Weighted Anderson clusters for the spin-1 Heisenberg chain with pendant triangles

Each cell n ∈ ℤ has spins aₙ, bₙ and cₙ of length 1 (ħ = 1), and

H = Σₙ [aₙ·aₙ₊₁ + 1.5 (aₙ·bₙ + aₙ·cₙ) − 1.5 bₙ·cₙ].

Bound the ground-state energy per cell, e, by sharing each coupling among its copies in a finite cluster, equally and then optimally.

Gaps and percentage ranges come from the printed, rounded bounds, and the ranges are rounded outwards (lower ends down, upper ends up).

If the translates of K add up to H, then e is at least K's lowest level. All bounds are verified and rounded outwards. On the consecutive sites a₁, b₁, c₁, a₂, b₂ (written a₁…b₂), equal shares give

K = a₁·a₂ + (3/4) (a₁·b₁ + a₂·b₂) + (3/2) a₁·c₁ − (3/2) b₁·c₁.

The lowest sectors of K begin at −5.438 for total spin 0 (6 multiplets), −7.060 for 1 (15), −6.494 for 2 (15) and −5.256 for 3 (10). So e ≥ −7.060.

The lowest multiplet has ⟨a₁·b₁⟩ = −1.28 and ⟨a₂·b₂⟩ = −1.71. To first order, moving part of a positive coupling to a copy with a higher mean raises the level. Optimizing and rounding gives

K = a₁·a₂ + 1.5 a₁·b₁ + 1.5 a₁·c₁ − 1.5 b₁·c₁.

The lowest sectors of K begin at −5.823 for total spin 0, −6.8731 for 1, −6.8731 for 2 and −6.8731 for 3. The lowest is a root of 4λ³ + 38λ² + 68λ − 29. So e ≥ −6.874. These shares leave b₂ out altogether.

Matrix-product states of bond dimension χ give e ≤ −6.388 (χ = 2), −6.575 (χ = 4), −6.604 (χ = 8), −6.613 (χ = 16), −6.614 (χ = 32) and −6.615 (χ = 48). For 8 of the 13 clusters tried, picked by their results, the table has the lower bound with equal shares, that level's total spin, and the bound with optimized shares. A gap is the distance to −6.615 as a fraction of |e| ≈ 6.615.

cluster | spins | states | equal shares | total spin | gap | optimized | gap | time
a₁…a₂ | 4 | 81 | −6.874 | 2 | 3.9% | −6.874 | 3.9% | 0.02 s
c₁…a₃ | 5 | 243 | −6.874 | degenerate | 3.9% | −6.874 | 3.9% | 0.01 s
a₁…c₂ | 6 | 729 | −6.874 | 0 | 3.9% | −6.874 | 3.9% | 0.02 s
a₁…a₃ | 7 | 2187 | −6.785 | 1 | 2.6% | −6.727 | 1.7% | 0.1 s
b₁…b₃ | 7 | 2187 | −7.075 | degenerate | 7.0% | −6.874 | 3.9% | 0.1 s
c₁…c₃ | 7 | 2187 | −6.874 | 1 | 3.9% | −6.874 | 3.9% | 0.02 s
c₁…a₄ | 8 | 6561 | −6.785 | degenerate | 2.6% | −6.727 | 1.7% | 0.2 s
a₁…c₃ | 9 | 19683 | −6.725 | 1 | 1.7% | −6.690 | 1.1% | 0.5 s

So −6.690 ≤ e ≤ −6.615. The lower bound comes from the row a₁…c₃, whose shares are listed below. The cluster b₁…b₃, which cuts a₁·a₂, a₁·b₁, a₁·c₁ on the left and a₃·a₄, a₃·c₃, b₃·c₃ on the right, leaves an optimized gap of 0.259, which is 2.3 times the 0.112 of a₁…a₃, which cuts a₀·a₁ on the left and a₃·a₄, a₃·b₃, a₃·c₃ on the right. On a₁…a₃ optimizing gains 0.058. With the rest kept equal, reweighting aₙ·aₙ₊₁ alone recovers 50% of the unrounded gain; aₙ·bₙ and aₙ·cₙ alone, 97%; bₙ·cₙ alone, under 0.1% (separate gains need not add up).

On a₁…c₃, the rounded shares below, listed from left to right, prove e ≥ −6.690. At the optimum, some state of the lowest level gives all copies of a term one mean. The means are uncertified.

term | copies' means at equal shares | new shares | common mean at the optimum | trial state
aₙ·aₙ₊₁ | −0.99, −0.99 | 0.5, 0.5 | −0.938 | −0.837
aₙ·bₙ | −1.43, −1.37, −1.43 | 0.22, 1.06, 0.22 | −1.417 | −1.426
aₙ·cₙ | −1.43, −1.37, −1.43 | 0.22, 1.06, 0.22 | −1.417 | −1.426
bₙ·cₙ | 1.00, 1.00, 1.00 | −0.5, −0.5, −0.5 | 1.000 | 1.000

The classical energy is −5.5, so fluctuations deepen it by 20.2 to 21.7%. Linear spin-wave theory gives −6.5176, above [−6.690, −6.615].

With coupling J on bₙ·cₙ, the cluster a₁…b₂ has these rounded best shares. The upper bounds use χ ≤ 16.

J | equal-share bound | shares of aₙ·bₙ | e ≥ | e ≤
−0.375 | −5.962 | 1.5, 0 | −5.749 | −5.488
−0.75 | −6.325 | 1.5, 0 | −6.124 | −5.863
−2.25 | −7.802 | 1.5, 0 | −7.624 | −7.362
−3 | −8.546 | 1.5, 0 | −8.374 | −8.112